Quenched free energy of a disordered Ising chain in a field

Ising spins ± sit on an infinite chain. A step adds a spin, with weight x if it equals the last one, times u if it is + or v if it is −. Steps are independently of type A with (u, v) = (2, 1) or B with (u, v) = (1, 2), with probabilities 3/4 and 1/4, and x = 2 throughout. Bound γ = lim ⟨ln Z⟩/N = −βf per step.

Bounds are rounded outwards (lower ones down, upper ones up), and the gaps between them come from the printed numbers.

The state is the last spin, + or −. From the old state (row) to the new (column), the transfer matrices are A = [4 1; 2 2] and B = [2 2; 1 4].

By Jensen, averaging Z itself bounds γ from above: (3/4)A + (1/4)B = [14 5; 7 10]/4 has the characteristic polynomial 16λ² − 96λ + 105 and top eigenvalue (12 + √39)/4 ≈ 4.5612, so γ ≤ 1.5176. Multiplying each type's matrix by some c > 0 only adds ⟨ln c⟩ to γ, but can improve this annealed bound (Morita). Annealing shifts the types' frequencies to 0.770 and 0.230, and c = (9, 10) counters that. It gives [128 47; 64 94]/4, with eigenvalue (111 + √3297)/4 ≈ 42.1049, and subtracting (3/4) ln 9 + (1/4) ln 10 leaves γ ≤ 1.5166. Such weights on runs of 2, 3 and 4 steps give 1.516222, 1.5161907 and 1.5161880. From below, ln Z is convex in the entries' logarithms, so each entry may be replaced by its geometric mean: [3.3636 1.1892; 1.6818 2.3784] has eigenvalue 4.3685, and γ ≥ 1.4744.

End the product of matrices with the column e = (4, 3), which doesn't change γ. A step M after the k steps W multiplies Z by a weighted mean of the ratios of WMe's components to We's, whatever came earlier. So the mean logarithms of the least and greatest ratio bound γ.
k = 0: Ae = (19, 14): 14/3 to 19/4; Be = (14, 16): 7/2 to 16/3. So (3/4) ln(14/3) + (1/4) ln(7/2) ≤ γ ≤ (3/4) ln(19/4) + (1/4) ln(16/3), or 1.468 ≤ γ ≤ 1.588.
k = 1: AAe = (90, 66): 33/7 to 90/19; ABe = (72, 60): 72/19 to 30/7; BAe = (66, 75): 75/16 to 33/7; BBe = (60, 78): 30/7 to 39/8. So (9/16) ln(33/7) + (3/16) ln(72/19) + (3/16) ln(75/16) + (1/16) ln(30/7) ≤ γ ≤ (9/16) ln(90/19) + (3/16) ln(30/7) + (3/16) ln(33/7) + (1/16) ln(39/8), or 1.502 ≤ γ ≤ 1.538.
k = 2: AAAe = (426, 312): 52/11 to 71/15; AABe = (348, 264): 58/15 to 4; ABAe = (339, 282): 47/10 to 113/24; ABBe = (318, 276): 53/12 to 23/5; BAAe = (312, 354): 118/25 to 52/11; BABe = (264, 312): 4 to 104/25; BBAe = (282, 366): 61/13 to 47/10; BBBe = (276, 372): 23/5 to 62/13. So 1.512 ≤ γ ≤ 1.523.
k = 3: AAAAe = (2016, 1476): 123/26 to 336/71; AAABe = (1656, 1224): 276/71 to 51/13; AABAe = (1638, 1242): 207/44 to 273/58; AABBe = (1548, 1188): 129/29 to 9/2; ABAAe = (1602, 1332): 222/47 to 534/113; ABABe = (1368, 1152): 456/113 to 192/47; ABBAe = (1494, 1296): 108/23 to 249/53; ABBBe = (1476, 1296): 246/53 to 108/23; BAAAe = (1476, 1674): 279/59 to 123/26; BAABe = (1224, 1404): 51/13 to 234/59; BABAe = (1242, 1467): 489/104 to 207/44; BABBe = (1188, 1422): 9/2 to 237/52; BBAAe = (1332, 1728): 288/61 to 222/47; BBABe = (1152, 1512): 192/47 to 252/61; BBBAe = (1296, 1746): 291/62 to 108/23; BBBBe = (1296, 1764): 108/23 to 147/31. So 1.5150 ≤ γ ≤ 1.5181.

Gaps are relative to the plain annealed bound's excess over the last row's midpoint, 0.0014.
k | sequences | γ ≥ | γ ≤ | gap | time
3 | 16 | 1.5150 | 1.5181 | 221% | <0.01 s
4 | 32 | 1.51585 | 1.51672 | 62% | <0.01 s
5 | 64 | 1.51609 | 1.51635 | 19% | <0.01 s
6 | 128 | 1.516159 | 1.516233 | 5.3% | <0.01 s
7 | 256 | 1.516179 | 1.516201 | 1.6% | <0.01 s
8 | 512 | 1.5161853 | 1.5161915 | 0.44% | <0.01 s
10 | 2,048 | 1.51618748 | 1.51618801 | 0.038% | 0.01 s

The periodic chain AABA = [288 162; 216 126] grows at 1.5046 per step, below γ. Long pure stretches, with eigenvalues 3 + √3 and 3 + √3, give 1.5544, above γ.